Casimir bounds for Cr₉ as a 9-site fragment of the face-centred cubic lattice

All 9 sites are Cr³⁺ (s = 3/2). H = Σ J Sᵢ·Sⱼ over 14 bonds (model values, cm⁻¹):
J = 10 on 1–2, 1–3, 1–5, 1–6, 2–4, 2–5, 2–7, 3–4, 3–6, 3–8, 4–7, 4–8, 5–9, 6–9
Bound E₀, the lowest of its 262,144 energies, by splitting H into solvable pieces.

Bounds are rounded outwards (lower ones down, upper ones up). Gaps, the slack and its shares come from the printed numbers.

If H is a sum of pieces, E₀ is at least the sum of their lowest eigenvalues. S(A) sums the spins on the sites A, so S(A)² = Σ s(s+1) + 2Σ Sᵢ·Sⱼ. Two such spins of sizes a and b, coupled to c (written a ⊗ b → c), have S(A)·S(B) = [c(c+1) − a(a+1) − b(b+1)]/2. Images are under (2 3)(5 6)(7 8).

Minimizing each bond, E₀ ≥ −14×10×(3/2)×(3/2 + 1) = −525. That would need S₁·S(2,3,5,6) = −4×3.75 = −15, below its minimum −10.5.

A star is a site with some of its neighbours. A linear program shares the couplings among stars:
  5 S₁·S(2,3,5,6) ≥ −5×(3/2)×(6 + 1) = −52.5
  5 S₂·S(1,4,5,7) ≥ −5×(3/2)×(6 + 1) = −52.5; likewise S₃·S(1,4,6,8)
  5 S₄·S(2,3,7,8) ≥ −5×(3/2)×(6 + 1) = −52.5
  5 S₅·S(1,2,9) ≥ −5×(3/2)×(9/2 + 1) = −41.25; likewise S₆·S(1,3,9)
  5 S₇·S(2,4) ≥ −5×(3/2)×(3 + 1) = −30; likewise S₈·S(3,4)
  5 S₉·S(5,6) ≥ −5×(3/2)×(3 + 1) = −30
Pairs in several pieces get their full J: 2×5 = 10 on 1–2, 1–5, 2–4, 2–5, 2–7, 4–7, 5–9 (and pairs equivalent by symmetry). So E₀ ≥ −52.5 − 2×52.5 − 52.5 − 2×41.25 − 2×30 − 30 = −382.5. No weights do better: ⟨Sᵢ·Sⱼ⟩ = −2.25 on 1–2, 1–3, 2–5, 3–6; −3 on 1–5, 1–6, 5–9, 6–9; −2.625 on 2–4, 3–4, 4–7, 4–8; −3.375 on 2–7, 3–8 obeys all such inequalities at this energy. But it makes S(2,4,7)² = 11.25 + 2×(−2×2.625 − 3.375) = −6, below its minimum 0.75.

Adding triangles:
  5 S(1,2,5)² ≥ 5×(1/2)×(3/2) = 3.75; likewise S(1,3,6)²
  5 S(2,4,7)² ≥ 5×(1/2)×(3/2) = 3.75; likewise S(3,4,8)²
  10 S₉·S(5,6) ≥ −10×(3/2)×(3 + 1) = −60
Subtract the squares' s(s+1) terms, 60×3.75 = 225. So E₀ ≥ 2×3.75 + 2×3.75 − 60 − 225 = −270. Bicliques such as S(1,4)·S(2,3) gain nothing.

S(A)², S(B)² and S(A)·S(B) commute, so mixed pieces are solvable too, bonded or not:
  3.15 S₁·S(2,3,5,6) + 0.6 S(2,3,5,6)² is least at 3/2 ⊗ 3 → 3/2: 3.15×(−6) + 0.6×12 = −11.7
  3.7 S₂·S(1,4,5,7) + 0.9 S(1,4,5,7)² is least at 3/2 ⊗ 3 → 3/2: 3.7×(−6) + 0.9×12 = −11.4 [2 images]
  −1.8 S(1,5)·S(4,7) + 0.425 S(1,5)² + 0.95 S(4,7)² is least at 3 ⊗ 2 → 5: −1.8×6 + 0.425×12 + 0.95×6 = 0 [2 images]
  −1.2 S(2,5)·S(3,6) + 0.45 S(2,5)² + 0.45 S(3,6)² is least at 3 ⊗ 3 → 6: −1.2×9 + 0.45×12 + 0.45×12 = 0
  4.2 S₅·S(1,2,9) + 0.9 S(1,2,9)² is least at 3/2 ⊗ 7/2 → 2: 4.2×(−6.75) + 0.9×15.75 = −14.175 [2 images]
  3.15 S(2,4,7)² ≥ 3.15×(1/2)×(3/2) = 2.3625; likewise S(3,4,8)²
  −1.8 S₉·S(1,2) + 0.675 S(1,2)² is least at 3/2 ⊗ 2 → 7/2: −1.8×3 + 0.675×6 = −1.35 [2 images]
  5.8 S₉·S(5,6) ≥ −5.8×(3/2)×(3 + 1) = −34.8
Pairs in several pieces get their full J: 3.7 + 3.15 + 1.8 + 1.35 = 10 on 1–2; 2×1.8 − 2×1.8 = 0 on 1–4, 1–9; 4.2 + 3.15 + 1.8 + 0.85 = 10 on 1–5; 1.8 − 1.8 = 0 on 1–7, 2–9, 4–5, 5–7; 1.2 − 1.2 = 0 on 2–3, 2–6, 5–6; 6.3 + 3.7 = 10 on 2–4, 2–7; 4.2 + 3.7 + 1.2 + 0.9 = 10 on 2–5; 6.3 + 1.9 + 1.8 = 10 on 4–7; 5.8 + 4.2 = 10 on 5–9 (and pairs equivalent by symmetry). Subtract the squares' s(s+1) terms, 43.9×3.75 = 164.625. So E₀ ≥ −11.7 − 2×11.4 − 2×14.175 + 2×2.3625 − 2×1.35 − 34.8 − 164.625 = −260.25.

Any state's mean energy bounds E₀ from above. A collinear state with 2, 3, 5, 6 down frustrates 2–5, 3–6, 4–7, 4–8 and gives −10×22.5 + 4×22.5 = −135. In a coupled state Sᵢ acts as gᵢS(A) (projection theorem), with g = 1 at first. Joining A to B adds the energy K times the product S(A)·S(B), where K = Σ J gᵢgⱼ over the bonds between them:
  Align S(2,3) to 3: g = 1/2.
  Align S(5,6) to 3: g = 1/2.
  Align S(7,8) to 3: g = 1/2.
  S(5,6) with S₉, 3 ⊗ 3/2 → 3/2: product (3.75 − 12 − 3.75)/2 = −6, K = 2×10×(1/2) = 10, energy −60; g scales by (12 − 6)/3.75 = 8/5 and −3/5.
  S₁ with S(5,6,9), 3/2 ⊗ 3/2 → 1: product (2 − 3.75 − 3.75)/2 = −2.75, K = 2×10×(4/5) = 16, energy −44; g scales by 1/2 and 1/2.
  S(1,5,6,9) with S(2,3), 1 ⊗ 3 → 2: product (6 − 2 − 12)/2 = −4, K = 2×10×(1/2)×(1/2) + 2×10×(2/5)×(1/2) = 9, energy −36; g scales by (2 − 4)/6 = −1/3 and 4/3.
  S(1,2,3,5,6,9) with S₄, 2 ⊗ 3/2 → 5/2: product (8.75 − 6 − 3.75)/2 = −0.5, K = 2×10×(2/3) = 40/3, energy −20/3; g scales by (6 − 0.5)/8.75 = 22/35 and 13/35.
  S(1…6,9) with S(7,8), 5/2 ⊗ 3 → 1/2: product (0.75 − 8.75 − 12)/2 = −10, K = 2×10×(44/105)×(1/2) + 2×10×(13/35)×(1/2) = 166/21, energy −1660/21.
So E₀ ≤ −60 − 44 − 36 − 20/3 − 1660/21 = −1580/7, with S = 1/2.

method | certified E₀ | relative gap to −236.84
14 bonds | ≥ −525.00 | 122%
+ 55 stars | ≥ −382.50 | 62%
+ 4 triangles | ≥ −270.00 | 14%
+ 2 bicliques | ≥ −270.00 | 14%
13 pieces as above | ≥ −260.25 | 9.9%
best mixed pieces found (0.3 s) | ≥ −257.41 | 8.7%
SDP, ⟨O†O⟩ ≥ 0 for O linear in the spins (21 moments, <0.1 s) | ≥ −300.01 | 27%
SDP, O quadratic (372 moments, 0.1 s) | ≥ −246.00 | 3.9%
collinear | ≤ −135.00 | 43%
coupled | ≤ −225.71 | 4.7%
matrix-product state (80 multiplets kept, S = 1/2, 0.7 s) | ≤ −236.84 | 0

Uncertified ⟨Sᵢ·Sⱼ⟩, averaged over images, in the matrix-product state (coupled state in brackets): −1.07 (−1.00) on 1–2, −2.09 (−2.20) on 1–5, −0.67 (−0.33) on 2–4, −1.09 (−0.80) on 2–5, −2.28 (−2.10) on 2–7, −1.76 (−1.86) on 4–7, −2.89 (−3.00) on 5–9. The last split's slack, −236.84 + 260.25 = 23.41, divides among its pieces by how far their means in that state (from unrounded correlations) exceed their minima:
piece | mean | minimum | share with images
3.15 S(2,4,7)² | 5.77 | 2.3625 | 29%
−1.8 S(1,5)·S(4,7) + 0.425 S(1,5)² + 0.95 S(4,7)² | 2.47 | 0 | 21%
3.7 S₂·S(1,4,5,7) + 0.9 S(1,4,5,7)² | −9.6 | −11.4 | 15%
4.2 S₅·S(1,2,9) + 0.9 S(1,2,9)² | −13.05 | −14.175 | 10%
−1.2 S(2,5)·S(3,6) + 0.45 S(2,5)² + 0.45 S(3,6)² | 1.7 | 0 | 7%
−1.8 S₉·S(1,2) + 0.675 S(1,2)² | −0.60 | −1.35 | 6%
3.15 S₁·S(2,3,5,6) + 0.6 S(2,3,5,6)² | −10.4 | −11.7 | 6%
5.8 S₉·S(5,6) | −33.5 | −34.8 | 6%